Barta bounds for the 4fφ level of NC¹²⁺ at R = 0.5

An electron in ℝ³ has H = −½Δ − 7/r_A − 6/r_B in atomic units, with A and B fixed 0.5 apart. With ξ = (r_A+r_B)/0.5 and η = (r_B−r_A)/0.5, 4fφ is ρ³e^(3iφ)f(ξ)g(η), in cylindrical ρ and φ, where f has no node and g has no node. We enclose its energy E without any integral.

Bounds are rounded outwards (lower ones down, upper ones up). Gaps come from the printed bounds.

The atomic ψ = ρ³e^(3iφ)exp(−(7/4)r_A) has Hψ/ψ = −49/32 − 6/r_B, which has no floor. With both cusps, ρ³e^(3iφ)exp(−(7/4)r_A − (3/2)r_B) has Hψ/ψ = −85/32 − (21/8)cos θ, where AB subtends θ at the electron, so −169/32 ≤ E ≤ −1/32.

For E = −8p², 2r_Ar_B(H−E) acts on fg as the sum of
X = −(ξ²−1)∂² − 8ξ∂ + p²(ξ²−1) − 6.5ξ and Y = −(1−η²)∂² + 8η∂ + p²(1−η²) − 0.5η.
X's lowest eigenvalue α and Y's lowest β grow with p and cancel at 4fφ, so α + β ≥ 0 at some p proves E ≥ −8p². By Barta's inequality they lie within the ranges of Xf/f and Yg/g for positive trial functions.

From below, take p = 0.799, t = (ξ−1)/(ξ+1) in [0,1), and f = (ξ+1)^(0.07) e^(−0.799ξ)h(t). Then Xf/f has the term (1.598×4.07 − 6.5)ξ ≥ 0.00386, and the rest is −0.3919 − 0.2149t − [t(1−t)²h″ + (4 − 5.056t − 2.14t²)h′]/h. Put h = exp(∫v dt) with v = 0.03. That makes the rest
−0.5119 − 0.0641t + 0.066t² − 0.0009t³,
whose turning and end values are −0.5119 at t = 0, −0.5275 at 0.49 and −0.5109 at 1. Adding the ξ term's 0.00386, α ≥ −0.524.
Put g = exp(∫v dη) with v = 0.06 + 0.07η. Then Yg/g = 0.6384 − 0.5η − 0.6384η² − (1−η²)(0.0736 + 0.0084η + 0.0049η²) + 8η(0.06 + 0.07η)
= 0.5648 − 0.0284η − 0.0097η² + 0.0084η³ + 0.0049η⁴,
which runs from 0.5800 at η = −1 to 0.5400 at 1. So β ≥ 0.540, α + β ≥ 0.016, and E ≥ −8(0.799)² ≥ −5.108. Here and below, coefficients are shown rounded, but each step and value uses the exact ones.

From above, take p = 0.7965, and f = (ξ+1)^(0.08) e^(−0.7965ξ)h(t). Then Xf/f has the term (1.593×4.08 − 6.5)ξ ≤ −0.00056, and the rest is −0.4474 − 0.2464t − [t(1−t)²h″ + (4 − 5.026t − 2.16t²)h′]/h. Put h = exp(∫v dt) with v = 0.034. That makes the rest
−0.5834 − 0.0767t + 0.0758t² − 0.0012t³,
whose turning and end values are −0.5834 at t = 0, −0.6030 at 0.51 and −0.5855 at 1. Adding the ξ term's −0.00056, α ≤ −0.584.
Put g = exp(∫v dη) with v = 0.063 + 0.069η. Then Yg/g = 0.6344 − 0.5η − 0.6344η² − (1−η²)(0.0730 + 0.0087η + 0.0048η²) + 8η(0.063 + 0.069η)
= 0.5614 − 0.0047η − 0.0142η² + 0.0087η³ + 0.0048η⁴,
whose turning and end values are 0.5480 at η = −1, 0.5618 at −0.15, 0.5550 at 0.82 and 0.5560 at 1. So β ≤ 0.562, α + β ≤ −0.022, and E ≤ −8(0.7965)² ≤ −5.075.

At p = 0.799, α's floor −0.524 becomes −0.61 without the coefficient 0.03. At p = 0.799, β's floor 0.540 becomes 0.06 without the coefficient 0.06 and −0.02 without the coefficient 0.07. Without (ξ+1)^(0.07), Xf/f would fall like −0.108ξ and give no bound.

Tuning p and the polynomials in the two exponents, of the listed degrees in t and η, gives these bounds on E. It starts from a fit to the finite-difference results below. The slack is how far the floors lie under α and β at the true p.
degrees | lower | upper | gap/(−E) | slack under α, β | time
0, 0 | −5.53 | −4.95 | 11% | 0.09, 1 | 2 ms
0, 1 | −5.29 | −4.99 | 5.9% | 0.09, 0.6 | 20 ms
1, 2 | −5.0897 | −5.0837 | 0.12% | 0.0007, 0.0006 | 50 ms
1, 3 | −5.0896 | −5.0840 | 0.11% | 0.0007, 9×10⁻⁵ | 50 ms
2, 4 | −5.089285 | −5.089245 | 0.00079% | 5×10⁻⁵, 3×10⁻⁶ | 60 ms
3, 6 | −5.08926860 | −5.08926792 | 1.3×10⁻⁵% | <10⁻⁶, <10⁻⁶ | 70 ms

Finite differences, uncertified, give E ≈ −5.08927 and α = −β ≈ −0.5615. At degree 2, the best Yg/g touches its floor at −1.00 (weight 0.10) and 0.13 (weight 0.90), the weights being the Lagrange multipliers of the search for the highest floor. As a distribution these have ⟨η⟩ = 0.02 and ⟨η²⟩ = 0.12, against the true 0.01 and 0.11.